Borromean windows of AABC and its parts, in exponential wells

Particles move in the three-dimensional continuum at zero total momentum, with H = Σkᵢpᵢ² + gΣxᵢⱼ v(rᵢⱼ), p = −i∇ and v(r) = −exp(−r). Here k = ħ²/2m is 1 for A, 1 for B and 1 for C, and x is 0.5 for AA, 1 for AB, 0.7 for AC and 0.5 for BC. Like particles are bosons. For AAB, AAC, ABC and AABC, numbered as written, bound the critical g above which H has negative spectrum. Which can be bound while none of their parts is?

Bounds are rounded outwards (lower ones down, upper ones up), which can only narrow a proved window. The table's ratios come from the printed bounds, and are also rounded outwards.

Counting nodes at zero energy shows that p² + gv first binds at g₀ ∈ [1.4457, 1.4458]. So a pair binds at g₀(kᵢ + kⱼ)/x, which is in [5.782, 5.784] for AA, [2.891, 2.892] for AB, [4.130, 4.131] for AC and [5.782, 5.784] for BC.
If the kinetic energy T is at least Σaᵢⱼpᵢⱼ², with each pᵢⱼ conjugate to rᵢⱼ, then H ≥ 0 for g ≤ g₀ min(a/x). The naive shares (kᵢ + kⱼ)/(number of bodies − 1) drop each pair's overall motion, and Hall and Post's (kᵢ + kⱼ)(mᵢ + mⱼ)/Σm do not. Better still, take a simplex with squared edges Dᵢⱼ, put (Dⱼₗ − Dᵢₗ)/2Dᵢⱼ of each spectator's pₗ into pᵢⱼ, match T whenever pᵢ = −pⱼ and the rest vanish, and tune D until a is nearly proportional to x. Shares and their equations are exact rationals, used unrounded, and decimals of a/x are rounded down. In the other direction, a trial state has negative energy above g = ⟨T⟩/⟨−Σxv⟩.

AAB. For AA and AB, the naive a/x = (2, 1) gives 1.445, and Hall and Post's (8/3, 4/3) gives 1.927. Edges D₁₂ = 26 and D₁₃ = 21 give p₁₂ = (p₁ − p₂)/2 and p₁₃ = (p₁ − p₃)/2 − (5/42)p₂. Matching needs
a₁₂ + (338/441) a₁₃ = 2
(1/4) a₁₂ + (505/441) a₁₃ = 2
so T = (668/841) p₁₂² + (1323/841) (p₁₃² + p₂₃²). Now a/x ≥ (1.588, 1.573), and nothing binds up to 2.274. A Gaussian with ⟨r²⟩ ≈ (17.9, 14.6) has ⟨T⟩ ≤ 0.5862 and ⟨Σxv⟩ ≤ −0.1700, so its energy is negative from g = 3.449.

AAC. For AA and AC, the naive a/x = (2, 10/7) gives 2.065, and Hall and Post's (8/3, 40/21) gives 2.753. Edges D₁₂ = 25 and D₁₃ = 22 give p₁₂ = (p₁ − p₂)/2 and p₁₃ = (p₁ − p₃)/2 − (3/44)p₂. Matching needs
a₁₂ + (625/968) a₁₃ = 2
(1/4) a₁₂ + (2297/1936) a₁₃ = 2
so T = (1396/1323) p₁₂² + (1936/1323) (p₁₃² + p₂₃²). Now a/x ≥ (2.110, 2.090), and nothing binds up to 3.021. A Gaussian with ⟨r²⟩ ≈ (16.5, 14.6) has ⟨T⟩ ≤ 0.5936 and ⟨Σxv⟩ ≤ −0.1295, so its energy is negative from g = 4.584.

ABC. For AB, AC and BC, the naive a/x = (1, 10/7, 2) gives 1.445, and Hall and Post's (4/3, 40/21, 8/3) gives 1.927. Edges D₁₂ = 25, D₁₃ = 37 and D₂₃ = 39 give p₁₂ = (p₁ − p₂)/2 + (1/25)p₃, p₁₃ = (p₁ − p₃)/2 + (7/37)p₂ and p₂₃ = (p₂ − p₃)/2 + (2/13)p₁. Matching needs
a₁₂ + 0.0966 a₁₃ + 0.1198 a₂₃ ≈ 2
0.2116 a₁₂ + a₁₃ + 0.4275 a₂₃ ≈ 2
0.2916 a₁₂ + 0.4750 a₁₃ + a₂₃ ≈ 2
so T ≈ 1.773 p₁₂² + 1.243 p₁₃² + 0.8925 p₂₃². Now a/x ≥ (1.772, 1.776, 1.784), and nothing binds up to 2.561. A Gaussian with ⟨r²⟩ ≈ (13.0, 17.4, 18.6) has ⟨T⟩ ≤ 0.5757 and ⟨Σxv⟩ ≤ −0.1477, so its energy is negative from g = 3.898.

AABC. For AA, AB, AC and BC, the naive a/x = (4/3, 2/3, 20/21, 4/3) gives 0.963, and Hall and Post's (2, 1, 10/7, 2) gives 1.445. Edges D₁₂ = 47, D₁₃ = 40, D₁₄ = 51 and D₃₄ = 50 give p₁₂ = (p₁ − p₂)/2, p₁₃ = (p₁ − p₃)/2 − (7/80)p₂ − (1/80)p₄, p₁₄ = (p₁ − p₄)/2 + (2/51)p₂ + (5/51)p₃ and p₃₄ = (p₃ − p₄)/2 + (11/100)(p₁ + p₂). Matching needs
a₁₂ + 0.6903 a₁₃ + 0.4246 a₁₄ ≈ 2
(1/4) a₁₂ + 1.1702 a₁₃ + 0.1650 a₁₄ + 0.1521 a₃₄ ≈ 2
(1/4) a₁₂ + 0.2683 a₁₃ + 1.2908 a₁₄ + 0.3721 a₃₄ ≈ 2
0.4753 a₁₃ + 0.7153 a₁₄ + a₃₄ ≈ 2
so T ≈ 0.6729 p₁₂² + 1.343 (p₁₃² + p₂₃²) + 0.9416 (p₁₄² + p₂₄²) + 0.6880 p₃₄². Now a/x ≥ (1.345, 1.343, 1.345, 1.376), and nothing binds up to 1.941. A Gaussian with ⟨r²⟩ ≈ (15.9, 13.7, 16.9, 16.7) has ⟨T⟩ ≤ 0.8808 and ⟨Σxv⟩ ≤ −0.2987, so its energy is negative from g = 2.949.

Sums of correlated Gaussians (their number and time in brackets) give upper bounds. A cluster also has negative spectrum once any part of it does, which gives the better upper bound 2.892 for ABC (from AB). The last column is the critical g relative to the g at which one of the cluster's pairs first binds, so it is at most 1.
cluster | critical g ≥ | ≤, small basis | ≤, large basis | ratio
AAB | 2.274 | 2.695 (8, 0.1 s) | 2.672 (32, 1.3 s) | [0.786, 0.925]
AAC | 3.021 | 3.637 (8, 0.1 s) | 3.610 (32, 1.0 s) | [0.731, 0.875]
ABC | 2.561 | 3.063 (8, 0.09 s) | 2.901 (32, 0.9 s) | [0.885, 1.000]
AABC | 1.941 | 2.492 (10, 0.2 s) | 2.462 (48, 5.5 s) | [0.671, 0.852]
AAB is bound with no bound part for 2.672 < g ≤ 2.891. AAC is bound with no bound part for 3.610 < g ≤ 4.130. For ABC no window below the pair's 2.891 is proved. AABC has negative spectrum before any pair does, but AAB is only excluded up to 2.274, so which of them binds first is undecided.